Stretching zero-point energy of (bromomethyl)cyclopropane

Consider the 7 bonds to hydrogen of (bromomethyl)cyclopropane (SMILES BrCC1CC1), with the dihedral Br–C–C–H near 65°, leaving out all other motion: 1 is C–H (1.098 Å, a = 1.96 Å⁻¹); 2 is C–H (1.098 Å, a = 1.96 Å⁻¹); 3 is C–H (1.095 Å, a = 1.94 Å⁻¹); 4 is C–H (1.094 Å, a = 1.93 Å⁻¹); 5 is C–H (1.093 Å, a = 1.93 Å⁻¹); 6 is C–H (1.094 Å, a = 1.93 Å⁻¹); 7 is C–H (1.094 Å, a = 1.93 Å⁻¹). With Δrᵢ a bond's extension and aᵢ its Morse parameter, let xᵢ = aᵢΔrᵢ ∈ ℝ, pᵢ = −i∂/∂xᵢ and yᵢ = 1 − exp(−xᵢ). Wilson's kinetic matrix and B3LYP/def2-SVP force constants, rounded and without couplings under 0.4%, give symmetric matrices g and f. In cm⁻¹, H = p·gp + y·fy, with

p·gp = 69.7(p₁² + p₂²) + 68.2p₃² + 67.5(p₄² + p₅² + p₆² + p₇²) − 3.5p₁p₂ − 4.3(p₄p₅ + p₆p₇),
y·fy = 35300y₁² + 35200y₂² + 36600y₃² + 37300y₄² + 37500y₅² + 37200y₆² + 37400y₇².

Bound its lowest eigenvalue E. All claims are about this model, not about experiment.

Bounds, including any figure marked "at least", are rounded outwards (lower ones down, upper ones up); within lower bounds, ε and d·η/2 are rounded up, and the bonds' energies down. The percentages below come from the printed numbers.

Uncoupled, each bond would be a Morse oscillator with energy √(gᵢᵢfᵢᵢ) − gᵢᵢ/4, in all 1551.144 + 1548.921 + 1562.861 + 1569.867 + 1574.115 + 1567.739 + 1571.993 = 10946.640. Since |2gᵢⱼpᵢpⱼ| ≤ ε(gᵢᵢpᵢ² + gⱼⱼpⱼ²) for ε = |gᵢⱼ|/√(gᵢᵢgⱼⱼ), and likewise for f, paying for the cross terms leaves the shares (0.974, 0.974, 1, 0.968, 0.968, 0.968, 0.968) of the gᵢᵢ and (1, 1, 1, 1, 1, 1, 1) of the fᵢᵢ. So E ≥ 1531.07 + 1528.87 + 1562.86 + 1544.81 + 1548.99 + 1542.71 + 1546.9 = 10806.21, and with one quantum in bond 2 the next level is at least 13762.14.

Completing a square with any vector field F(x) gives p·gp ≥ div F − F·g⁻¹F. Take F = N(y − η) for a matrix N with diagonal d, so that div F = Σdᵢ(1 − yᵢ), and put η = f⁻¹d/2. What remains is a quadratic form, and

E ≥ tr N − d·η/2 whenever f − Nᵀg⁻¹N ⪰ 0.

For N = diag(1548.8, 1546.5, 1579.9, 1561.2, 1565.5, 1559.1, 1563.4) that matrix has the pivots 862, 0.462, 0.528, 1150, 0.687, 1150, 1.50, and E ≥ 10924.4 − 116.38. The choice N = √(gf) makes the matrix vanish. Its trace is half the sum of the harmonic frequencies 3095.2, 3122.4, 3126.5, 3159.8, 3174.1, 3223.8, 3228.1, which before their rounding is at least 11064.9873. It has d = (1568.45, 1566.22, 1579.91, 1586.54, 1590.79, 1584.41, 1588.67) and η = (0.0222, 0.0222, 0.0216, 0.0213, 0.0212, 0.0213, 0.0212), whose unrounded values give d·η/2 ≤ 119.3774.

From above, take the product of exp(−bᵢ(1 − mᵢ)xᵢ + bᵢyᵢ), with b = (22.5, 22.47, 23.17, 23.51, 23.57, 23.48, 23.54) and means ⟨y⟩ = m = (0.0222, 0.0222, 0.0216, 0.0213, 0.0212, 0.0213, 0.0212). Its energy is 5413.83 (kinetic) + 5413.52 (variances) + 119.28 (m·fm). Ritz's method multiplies it by polynomials in y. Each distance below is to the best opposite bound, 10945.617509 or 10945.617511, relative to the anharmonic correction 119.3774.

method | bound | distance | time
N diagonal | ≥ 10808.02 | 115% | 30 ms
N on bonds that meet (13 entries) | ≥ 10945.6099 | 0.0064% | 30 ms
N full (49 entries) | ≥ 10945.6099 | 0.0064% | 7 ms
degree 0 (1 function) | ≤ 10946.7 | 0.91% | 40 ms
degree 2 (36 functions) | ≤ 10945.633 | 0.013% | 50 ms
degree 4 (330 functions) | ≤ 10945.617525 | 1.3×10⁻⁵% | 70 ms
degree 6 (1716 functions) | ≤ 10945.617511 | 1.7×10⁻⁶% | 100 ms

Temple's inequality, with the variance 0.001026 at degree 6 and the next level's bound 13762.14, gives E ≥ 10945.617509. That beats the full N. So 10945.617509 ≤ E ≤ 10945.617511 for (bromomethyl)cyclopropane, and the uncoupled value is too high by at least 1.0.

Forcing some entries of N to zero, and maximizing its trace again, shows what the 5 kinds of pair with the largest |NᵢⱼNⱼᵢ| are worth; the loss is the fall in the lower bound. Couplings are relative to the geometric mean of the diagonal, and the correlation of the y's is the Ritz state's.

pairs | bonds | in g | in f | correlation | loss
(4,5) | C–H, C–H | −0.032 | 0 | −0.016 | 50
(6,7) | C–H, C–H | −0.032 | 0 | −0.016 | 49
(1,2) | C–H, C–H | −0.025 | 0 | −0.012 | 38
(1,3) | C–H, C–H | 0 | 0 | 0.000 | <0.3
(1,4) | C–H, C–H | 0 | 0 | 0.000 | <0.3

For other masses, recalculate the full N, and the Ritz value at degree 6 with b and m adapted to the new g. A deuteron on bond 1 makes g₁₁ = 37.6 and 10537.002 ≤ E ≤ 10537.011. A deuteron on bond 2 makes g₂₂ = 37.6 and 10537.593 ≤ E ≤ 10537.602. A deuteron on bond 3 makes g₃₃ = 36.75 and 10533.323 ≤ E ≤ 10533.332. A deuteron on bond 4 makes g₄₄ = 36.37 and 10531.155 ≤ E ≤ 10531.164. A deuteron on bond 5 makes g₅₅ = 36.37 and 10530.025 ≤ E ≤ 10530.034. A deuteron on bond 6 makes g₆₆ = 36.37 and 10531.721 ≤ E ≤ 10531.731. A deuteron on bond 7 makes g₇₇ = 36.37 and 10530.589 ≤ E ≤ 10530.599. In this model deuterium therefore prefers bond 5 (C–H), by at least 0.55 cm⁻¹.

Gaps and ratios use the printed bounds unless stated. Intermediate decimals and uncertified values are each rounded from full precision. The final lower bound is from Temple's inequality.